Two-sided bounds on the π ionization energies of azete

Azete, C₃H₃N, is the planar ring N–CH–CH–CH, numbered 1 to 4 in that order. The ring atoms lie on a circle in the yz plane, with z pointing from its centre to N1 and numbers increasing from +z towards +y, and outside bonds are radial. It has N1–C2 = 1.28, C2–C3 = 1.55, C3–C4 = 1.34, C4–N1 = 1.55 and C–H = 1.09 Å. Ĥ is the Coulomb Hamiltonian of 4 π electrons (24 more are frozen) in 4 orbitals: π₁² π₂² of Hartree–Fock (RHF) in cc-pVDZ, and the 2 virtual π combinations closest to the STO-3G space. Its rounded integrals define a finite-basis problem, not the continuum one. Energies are in eV, with totals counted from E(RHF) = −169.648 Eh. The Fock levels are π₁ −14.19 (34% on N1), π₂ −8.60 (34% on C3), π₃ 4.64 (32% on C2) and π₄ 9.79 (28% on C3). Percentages are uncertified weights of orbitals on atoms and, below, of vectors in excitations i → a of the RHF determinant (only the largest are listed).

ψ is the lowest of 20 ¹A′ states (in Cs). Bound the vertical ionization energies I₁ ≤ I₂ ≤ …, counted within each symmetry, to ²A″ states of C₃H₃N⁺ in the same orbitals, with trial spaces of up to n + 1 holes and n particles (1h, 2h1p, …) and sharp floors under higher levels. Bounds are rounded outwards. Widths are taken from the printed bounds; other table entries, intermediate steps and diagnostics use unrounded values.

As exceptions, the intervals for I + ε and comparisons between bounds come from the printed numbers. In the tables, the Ritz value θ₁ is an upper bound, and so is rounded up.

A converged Temple bound fixes ψ's energy at −1.7734. Counted from there, Ritz values θ_j are upper bounds on I_j. Let W be the Gram matrix of their residuals, with W₁₁ = σ₁². Let β_m be level m + 1, rounded down after an untimed diagonalization and proved by a Cholesky factorization, so that I_(m+1) ≥ β_m. If θ_m < β_m, the eigenvalues of the m×m matrix θ_j δ_jk − W_jk/√((β_m − θ_j)(β_m − θ_k)) are lower bounds on I₁ to I_m (Lehmann; Temple for m = 1).

²A″ has 20 states, beginning with 96% π₂ hole, 82% π₂² → π₃, 83% π₁ hole and 53% π₂² → π₄, and β₁ = 13.21, β₂ = 14.88 and β₃ = 16.67. The bare π₂ hole has θ = 8.596 + 1.773, and 4.7% of its variance is from 2h1p terms; its largest part is 45% π₁ π₂² → π₃ π₄. At 2h1p, θ₁ = 10.267, θ₂ = 13.439, W₁₁ = 17.13, W₂₂ = 4.358 and |W₁₂| = 3.401. Temple gives I₁ ≥ 10.267 − 17.13/(13.21 − 10.267) ≈ 4.44. For m = 2 the diagonal is 10.267 − 17.13/4.613 = 6.55 and 13.439 − 4.358/1.441 = 10.41, and the coupling 3.401/√(4.613×1.441) = 1.32, so I₁ ≥ 6.14 and I₂ ≥ 10.82.
space | size | ms | θ₁ | σ₁ | I₁ ≥ (m = 1) | I₁ ≥ (m = 2) | I₁ ≥ (m = 3) | I₂ without β₁ | I₃ without β₂
1h | 2 | 0.4 | 10.37 | 4.32 | 3.79 | – | – | ≤ 15.96 | –
2h1p | 10 | 0.5 | 10.27 | 4.14 | 4.44 | 6.14 | −0.38 | [10.82, 13.44] | [12.29, 15.75]
3h2p | 18 | 0.5 | 9.498 | 0.378 | 9.458 | 9.465 | 9.475 | [12.53, 13.31] | [14.57, 14.92]
At 3h2p, m = 3 is 1.7 times as tight as Temple. At 2h1p, m = 3 is 1.8 times looser than Temple.

The best bounds, including those from β, compare with Koopmans' theorem (ε is the Fock level, as rounded) as follows, for the distinct tabulated levels enclosed to within 2 eV:
state | largest part | I | width/I | Koopmans' −ε | I + ε
1 ²A″ | 96% π₂ hole | [9.475, 9.498] | 0.24% | 8.60 | [0.875, 0.898]
2 ²A″ | 82% π₂² → π₃ | [13.21, 13.31] | 0.75% | – | –
3 ²A″ | 83% π₁ hole | [14.88, 14.92] | 0.27% | 14.19 | [0.69, 0.73]